Exactly solvable pieces for the spin-1/2 Heisenberg model on the square-hexagon-dodecagon lattice with centred hexagons, J = (1, 1, 1, 1)

Spins 1/2 sit on the infinite square-hexagon-dodecagon lattice with centred hexagons. Its 2D cell has 14 sites (A1, A2, B1 to B12), and B8(0,1) is B8 shifted by (0,1) cells. Each cell's 30 bonds form four symmetry classes:
class 1, J₁ = 1: B1–B6, B2–B5, B3–B11, B4–B10, B7–B12, B8–B9 (making dimers)
class 2, J₂ = 1: B1–B8(0,1), B2–B3, B4–B7(−1,0), B5–B11, B6–B9(0,1), B10–B12(−1,0) (making dimers)
class 3, J₃ = 1: B1–B2, B3–B4, B5–B12, B6–B7, B8–B10, B9–B11 (making dimers)
class 4, J₄ = 1: A1–B1, A1–B2, A1–B5, A1–B6, A1–B7, A1–B12, A2–B3, A2–B4, A2–B8, A2–B9, A2–B10, A2–B11 (spokes, making six-arm stars)
H = Σ J Sᵢ·Sⱼ counts each bond once, with ħ = 1. Bound the ground-state energy per site, e.

Decimal bounds are rounded outwards (lower ones down, upper ones up). Gaps and percentages come from the printed numbers.

Let cₖ be the mean of ⟨S·S⟩ over class k. The classes have 3/7, 3/7, 3/7 and 6/7 bonds per site, so e = (3/7)c₁ + (3/7)c₂ + (3/7)c₃ + (6/7)c₄. An operator inequality on a small piece, averaged over its symmetry copies, constrains c₁, c₂, c₃ and c₄ in any state. Minimizing e under such constraints gives a lower bound. A piece's sites are numbered as listed, and a sum of spins shares its letter with its quantum number.

Single bonds allow −3/4 ≤ c₁, c₂, c₃, c₄ ≤ 1/4, so e ≥ −45/28, with the optimum c = (−3/4, −3/4, −3/4, −3/4).

Stars.
(a) On the four-arm star {B1, A1, B2, B6, B8(0,1)}, K = S₂+S₃+S₄+S₅ and T = S₁+K give S₁·K = (1/2)T(T+1) − (1/2)K(K+1) − 3/8, with minimum −3/2 at (K, T) = (2, 3/2) (next −1 at (1, 1/2), then 0 at (0, 1/2)). Its bonds 1–4 (class 1), 1–5 (class 2), 1–3 (class 3) and 1–2 (class 4) give c₁ + c₂ + c₃ + c₄ ≥ −3/2, which the last optimum's −3 violates.
(b) On the six-arm star {A1, B1, B2, B5, B6, B7, B12}, K = S₂+…+S₇ and T = S₁+K give S₁·K = (1/2)T(T+1) − (1/2)K(K+1) − 3/8, with minimum −2 at (K, T) = (3, 5/2) (next −3/2 at (2, 3/2), then −1 at (1, 1/2)). Its six bonds of class 4 give 6c₄ ≥ −2, which the last optimum's −9/2 violates.
By (a) and (b), e = (3/7)(c₁ + c₂ + c₃ + c₄) + (1/14)(6c₄) ≥ −9/14 − 1/7 = −11/14, now at c = (−1/4, −2/3, −1/4, −1/3).

Simplices.
(c) On the triangle {A1, B1, B6}, T = S₁+S₂+S₃ gives S₁·S₂ + S₁·S₃ + S₂·S₃ = (1/2)T(T+1) − 9/8, with minimum −3/4 at T = 1/2 (next 3/4 at 3/2). Its bonds 2–3 (class 1) and 1–2, 1–3 (class 4) give c₁ + 2c₄ ≥ −3/4, which the last optimum's −11/12 violates.
The new optimum also rests on a piece of an earlier kind.
(d) On the three-arm star {B1, A1, B2, B8(0,1)}, K = S₂+S₃+S₄ and T = S₁+K give S₁·K = (1/2)T(T+1) − (1/2)K(K+1) − 3/8, with minimum −5/4 at (K, T) = (3/2, 1) (next −3/4 at (1/2, 0), then 1/4 at (1/2, 1)). Its bonds 1–4 (class 2), 1–3 (class 3) and 1–2 (class 4) give c₂ + c₃ + c₄ ≥ −5/4, which the last optimum's −5/4 just meets.
By (d), (a) and (c), e = (3/14)(c₂ + c₃ + c₄) + (3/14)(c₁ + c₂ + c₃ + c₄) + (3/14)(c₁ + 2c₄) ≥ −15/56 − 9/28 − 9/56 = −3/4, now at c = (−1/4, −3/4, −1/4, −1/4).

Complete multipartite pieces gain nothing, as c = (−1/4, −3/4, −1/4, −1/4) still satisfies both inequalities kept for these pieces: c₁ + c₃ + 2c₄ ≥ −2, from equal weights on the square {A1, B1, B2, B6} (opposite corners first); and 2c₁ + 2c₂ ≥ −2, from equal weights on the square {B1, B9(0,1), B6, B8(0,1)} (opposite corners first).

Pieces with weighted inner bonds.
(e) On the tailed triangle {B1, B8(0,1), A1, B2}, K = S₃+S₄, L = S₂+K and T = S₁+L give 2S₁·L + S₃·S₄ = T(T+1) − L(L+1) + (1/2)K(K+1) − 3/2, with minimum −9/4 at (K, L, T) = (0, 1/2, 0) and (1, 3/2, 1) (next −5/4 at (1, 1/2, 0)). Its bonds 1–2 (class 2), 1–4 (class 3) and 1–3, 3–4 (class 4), counted with their weights, give 2c₂ + 2c₃ + 3c₄ ≥ −9/4, which the last optimum's −11/4 violates.
(f) On the 5-site piece {B1, B8(0,1), A1, B2, B6}, K = S₄+S₅, L = S₃+K, M = S₂+L and T = S₁+M give 3S₁·M + S₃·K = (3/2)T(T+1) − (3/2)M(M+1) + (1/2)L(L+1) − (1/2)K(K+1) − 3/2, with minimum −4 at (K, L, M, T) = (1, 1/2, 1, 1/2) and (1, 3/2, 2, 3/2) (next −3 at (0, 1/2, 1, 1/2)). Its bonds 1–5 (class 1), 1–2 (class 2), 1–4 (class 3) and 1–3, 3–4, 3–5 (class 4), counted with their weights, give 3c₁ + 3c₂ + 3c₃ + 5c₄ ≥ −4, which the last optimum's −5 violates.
(g) On the three-triangle windmill {A1, B1, B6, B2, B5, B7, B12}, K = S₂+S₃, L = S₄+S₅, M = S₆+S₇, N = K+L+M and T = S₁+N give 2S₁·N + S₆·S₇ + S₄·S₅ + S₂·S₃ = T(T+1) − N(N+1) + (1/2)M(M+1) + (1/2)L(L+1) + (1/2)K(K+1) − 3, with minimum −13/4 at (K, L, M, N, T) = (0, 0, 1, 1, 1/2), (0, 1, 1, 2, 3/2) and (1, 1, 1, 3, 5/2) (next −9/4), up to swapping like groups of sites. Its bonds 2–3, 4–5, 6–7 (class 1) and 1–2, 1–3, 1–4, 1–5, 1–6, 1–7 (class 4), counted with their weights, give 3c₁ + 12c₄ ≥ −13/4, which the last optimum's −15/4 violates.
By (e), (f) and (g), e = (3/161)(2c₂ + 2c₃ + 3c₄) + (3/23)(3c₁ + 3c₂ + 3c₃ + 5c₄) + (2/161)(3c₁ + 12c₄) ≥ −27/644 − 12/23 − 13/322 = −389/644, now at c = (−47/276, −169/276, −47/276, −21/92).

Trial states give upper bounds.
Point the spins in a plane, with A1 at 0°, A2 at 180°, B1 at 105°, B2 at 255°, B3 at 75°, B4 at 285°, B5 at 105°, B6 at 255°, B7 at 105°, B8 at 285°, B9 at 75°, B10 at 75°, B11 at 285°, B12 at 255° in every cell. Then c₁ = (1/4)cos 150°, c₂ = (1/4)cos 180°, c₃ = (1/4)cos 150° and c₄ = (1/4)cos 105°, so e ≤ −0.3481.
Put B2, B4, B6, B8, B11 and B12 down and A1, A2, B1, B3, B5, B7, B9 and B10 up in every cell. Then 6 of 6, 6 of 6, 6 of 6 and 6 of 12 bonds are antiparallel, so c = (−1/4, −1/4, −1/4, 0) and e ≤ −9/28 < −0.3214.
On each antiparallel bond, with i up and j down, now apply exp(−2iθ SˣᵢSʸⱼ), and write s = sin θ, u = cos θ. These gates commute, and a partner of spin S shortens a site's mean spin by u^(2S). Summing 2S over a site's partners gives m = 3 (A1, A2, B1, B3, B5, B7, B9, B10) and 4 (B2, B4, B6, B8, B11, B12). With g = uᵐ⁻¹, a gated bond's ⟨S·S⟩ is multiplied by gᵢgⱼ + s(gᵢ + gⱼ), and any other's by u^(2S) for each partner that its ends don't share:
  c₁ = −(1/4)u⁵ − (1/4)su² − (1/4)su³
  c₂ = −(1/4)u⁵ − (1/4)su² − (1/4)su³
  c₃ = −(1/4)u⁵ − (1/4)su² − (1/4)su³
  c₄ = (1/8)u² − (1/8)u⁵ − (1/8)su² − (1/8)su³
At s = 0.33, c ≈ (−0.3303, −0.3303, −0.3303, −0.0538) and e ≤ −0.4707.
Or isolate the bonds {A1, B6}, {A2, B9} and {B1, B8(0,1)} and the squares {B2, B11, B3, B5} and {B4, B12(−1,0), B10, B7(−1,0)}, repeated in every cell. Rotation-averaged ground states make all other bonds vanish. On {B2, B11, B3, B5}, K = S₁+S₂, L = S₃+S₄ and T = K+L give K·L = (1/2)T(T+1) − (1/2)L(L+1) − (1/2)K(K+1), with minimum −2 at (K, L, T) = (1, 1, 0). So e ≤ (−3 × 3/4 − 2 × 2)/14 = −25/56 < −0.4464.

Each row keeps the pieces above it, except in the last column. Gaps run from the exact fractions above to the −0.4707 of the gated state, relative to its magnitude.
pieces added | inequalities kept for these pieces (the strongest for each left side) | e ≥ | gap | e ≥ from these and single bonds
single bonds | 8 | −1.6072 | 241% | −1.6072
stars | 12 | −0.7858 | 67% | −0.7858
simplices | 2 | −0.7500 | 59% | −0.9643
complete multipartite pieces | 2 | −0.7500 | 59% | −1.1786
pieces with weighted inner bonds | 34 | −0.6041 | 28% | −0.6041
The last column also rests on:
  for simplices, e = (3/7)c₂ + (3/7)c₃ + (3/7)(c₁ + 2c₄) ≥ −9/28 − 9/28 − 9/28 = −27/28
  for complete multipartite pieces, e = (3/7)c₂ + (3/7)(c₁ + c₃ + 2c₄) ≥ −9/28 − 6/7 = −33/28
Of the inequalities kept in all rows together, 41 aren't printed above, as no bound in the table needs them.

So −0.6041 ≤ e ≤ −0.4707. The gated state leaves slack 0.7674 in (e), 0.7583 in (f) and 1.6135 in (g). Multiplied by 3/161, 3/23 and 2/161, that is 11%, 74% and 15% of the gap of 0.1334. With e ≤ −0.4707, single bonds and the lettered inequalities force c₁ ≤ 0.186; c₄ ≥ −0.318.

Varying J₄ alone also uses:
  c₁ + c₂ + c₃ ≥ −5/4, from equal weights on the three-arm star {B1, B2, B6, B8(0,1)}
The bound is then a broken line:
J₄ | optimal c | e ≥
0 to 5/6 | (−1/4, −3/4, −1/4, −1/20) | −15/28 − (3/70)J₄
5/6 to 2 | (−47/276, −169/276, −47/276, −21/92) | −263/644 − (9/46)J₄